Ground-state bootstrap of a circuit of six Josephson junctions on three islands

Superconducting islands 1, 2 and 3 and the ground, 0, are joined by the junctions 1–0, 1–2 (area 0.75, flux phase π), 1–3, 2–0 (two pairs at a time), 2–3 (flux phase π) and 3–0. A junction of the default area, 1, has capacitance C and Josephson energy 0.5, in units of e²/2C. A further capacitance C joins each of 1–0, 2–0 and 3–0. H = 4nᵀc⁻¹n + V, where c is the capacitance matrix in units of C, nⱼ = −i ∂/∂φⱼ counts Cooper pairs, with no cut-off, and
  V = −0.5 cos φ₁ − 0.5 cos φ₃ − 0.5 cos(φ₁ − φ₃) + 0.375 cos(φ₁ − φ₂) − 0.5 cos 2φ₂ + 0.5 cos(φ₂ − φ₃).
Bound the ground energy E₀ on both sides.

Bounds are rounded outwards (lower ones down, upper ones up). Gaps and growth factors come from the printed numbers.

Here c = [3.75, −0.75, −1; −0.75, 3.75, −1; −1, −1, 4], so the charging energy is (56n₁² + 32n₁n₂ + 36n₁n₃ + 56n₂² + 36n₂n₃ + 54n₃²)/45. The ground state is invariant under (φ₁, φ₂, φ₃) → (−φ₁, −φ₂, −φ₃). For an angle θ, write i[H, θ] = 2κm with [θ, m] = i, and V′ = i[m, V]. The stationarity of m sin tθ is the recursion 2κt⟨m cos tθ m⟩ = ⟨V′ sin tθ⟩ − ½κt³⟨cos tθ⟩. For instance, at t = 1:
  θ = φ₁: κ = 56/45, m = (28n₁ + 8n₂ + 9n₃)/28, V′ = (28 sin φ₁ + 9 sin φ₃ + 19 sin(φ₁ − φ₃) − 15 sin(φ₁ − φ₂) + 16 sin 2φ₂ + sin(φ₂ − φ₃))/56
    ⟨m cos θ m⟩ = (1260 − 3136⟨cos φ₁⟩ − 675⟨cos φ₂⟩ + 855⟨cos φ₃⟩ − 1260⟨cos 2φ₁⟩ − 405⟨cos(φ₁ + φ₃)⟩ + 405⟨cos(φ₁ − φ₃)⟩ − 855⟨cos(2φ₁ − φ₃)⟩ + 675⟨cos(2φ₁ − φ₂)⟩ − 720⟨cos(φ₁ + 2φ₂)⟩ − 45⟨cos(φ₁ + φ₂ − φ₃)⟩ + 45⟨cos(φ₁ − φ₂ + φ₃)⟩ + 720⟨cos(φ₁ − 2φ₂)⟩)/12544
  θ = φ₁ − φ₃: κ = 74/45, m = (19n₁ − n₂ − 18n₃)/37, V′ = (19 sin φ₁ − 18 sin φ₃ + 37 sin(φ₁ − φ₃) − 15 sin(φ₁ − φ₂) − 2 sin 2φ₂ − 17 sin(φ₂ − φ₃))/74
    ⟨m cos θ m⟩ = (1665 + 810⟨cos φ₁⟩ + 855⟨cos φ₃⟩ − 5476⟨cos(φ₁ − φ₃)⟩ − 765⟨cos(φ₁ − φ₂)⟩ − 675⟨cos(φ₂ − φ₃)⟩ − 855⟨cos(2φ₁ − φ₃)⟩ − 810⟨cos(φ₁ − 2φ₃)⟩ − 1665⟨cos(2φ₁ − 2φ₃)⟩ + 675⟨cos(2φ₁ − φ₂ − φ₃)⟩ + 90⟨cos(φ₁ + 2φ₂ − φ₃)⟩ + 765⟨cos(φ₁ + φ₂ − 2φ₃)⟩ − 90⟨cos(φ₁ − 2φ₂ − φ₃)⟩)/21904

For a real periodic F, H is the local energy ε = (H exp F)/exp F plus a positive form in the operators ∂ⱼ − ∂ⱼF. Take
  F = 0.3 cos φ₁ + 0.31 cos φ₃ + 0.21 cos(φ₁ − φ₃) − 0.16 cos(φ₁ − φ₂) + 0.1 cos 2φ₂ − 0.21 cos(φ₂ − φ₃)
  ∂₁F = −0.3 sin φ₁ − 0.21 sin(φ₁ − φ₃) + 0.16 sin(φ₁ − φ₂)
  ∂₂F = −0.16 sin(φ₁ − φ₂) − 0.2 sin 2φ₂ + 0.21 sin(φ₂ − φ₃)
  ∂₃F = −0.31 sin φ₃ + 0.21 sin(φ₁ − φ₃) − 0.21 sin(φ₂ − φ₃)
  ε = (−105221 − 80436 cos φ₁ + 42636 cos φ₂ − 81540 cos φ₃ + 25200 cos 2φ₁ + 12800 cos(φ₁ + φ₂) + 16740 cos(φ₁ + φ₃) − 99780 cos(φ₁ − φ₃) + 55744 cos(φ₁ − φ₂) − 1000 cos 2φ₂ + 15960 cos(φ₂ + φ₃) + 83040 cos(φ₂ − φ₃) + 25947 cos 2φ₃ + 23940 cos(2φ₁ − φ₃) − 19200 cos(2φ₁ − φ₂) + 9600 cos(φ₁ + 2φ₂) + 1260 cos(φ₁ + φ₂ − φ₃) + 23436 cos(φ₁ − 2φ₃) − 1260 cos(φ₁ − φ₂ + φ₃) − 9600 cos(φ₁ − 2φ₂) + 11160 cos(2φ₂ + φ₃) − 11160 cos(2φ₂ − φ₃) − 23436 cos(φ₂ − 2φ₃) + 16317 cos(2φ₁ − 2φ₃) − 13440 cos(2φ₁ − φ₂ − φ₃) + 10240 cos(2φ₁ − 2φ₂) − 840 cos(φ₁ + 2φ₂ − φ₃) − 14994 cos(φ₁ + φ₂ − 2φ₃) + 13440 cos(φ₁ − 2φ₂ + φ₃) + 840 cos(φ₁ − 2φ₂ − φ₃) − 12800 cos(φ₁ − 3φ₂) + 11200 cos 4φ₂ − 15960 cos(3φ₂ − φ₃) + 16317 cos(2φ₂ − 2φ₃))/450000
A sum of squares proves ε ≥ −0.95, so E₀ ≥ −0.95.

At level L, an operator O combines products of up to L of V's exponentials, and of up to L − 1 with one nⱼ. Every state has ⟨O†O⟩ ≥ 0, and the ground state is stationary and has ⟨O†[H, O]⟩ ≥ 0 too. The least and greatest ⟨H⟩ that they allow bound E₀, by exactly checked semidefinite duals. The gap is from the lower bound to the best trial energy, relative to the energy gained from V, −E₀ ≈ 0.566.

L | operators | lower, from ⟨O†O⟩ alone | lower | upper | gap | seconds
1 | 16 | −0.957 | −0.755 | none | 0.33 | 0.1
2 | 108 | −0.588 | −0.5691 | 0.754 | 0.0048 | 75

Trial states give E₀ ≤ −0.404 (a product state) and E₀ ≤ −0.5664 (all |nⱼ| ≤ 9). With constraints left out at level 2:

restriction | lower | distance from the best trial energy grows by
no new operator uses φ₁ − φ₂ | −0.5747 | ×3.1
no new operator uses 2φ₂ | −0.580 | ×5.0
no new operator uses φ₃ | −0.581 | ×5.4

The constraints bound other means too. The last two columns are uncertified.

mean of | certified at level 2, with ⟨H⟩ ≤ the trial energy | an optimum of ⟨O†O⟩ ≥ 0 at level 1 | product state
cos φ₁ | [0.496, 0.552] | 0.59 | 0.54
cos(φ₁ − φ₂) | [−0.433, −0.376] | −0.53 | −0.23

Second-order perturbation theory gives −0.421, which is provably too high.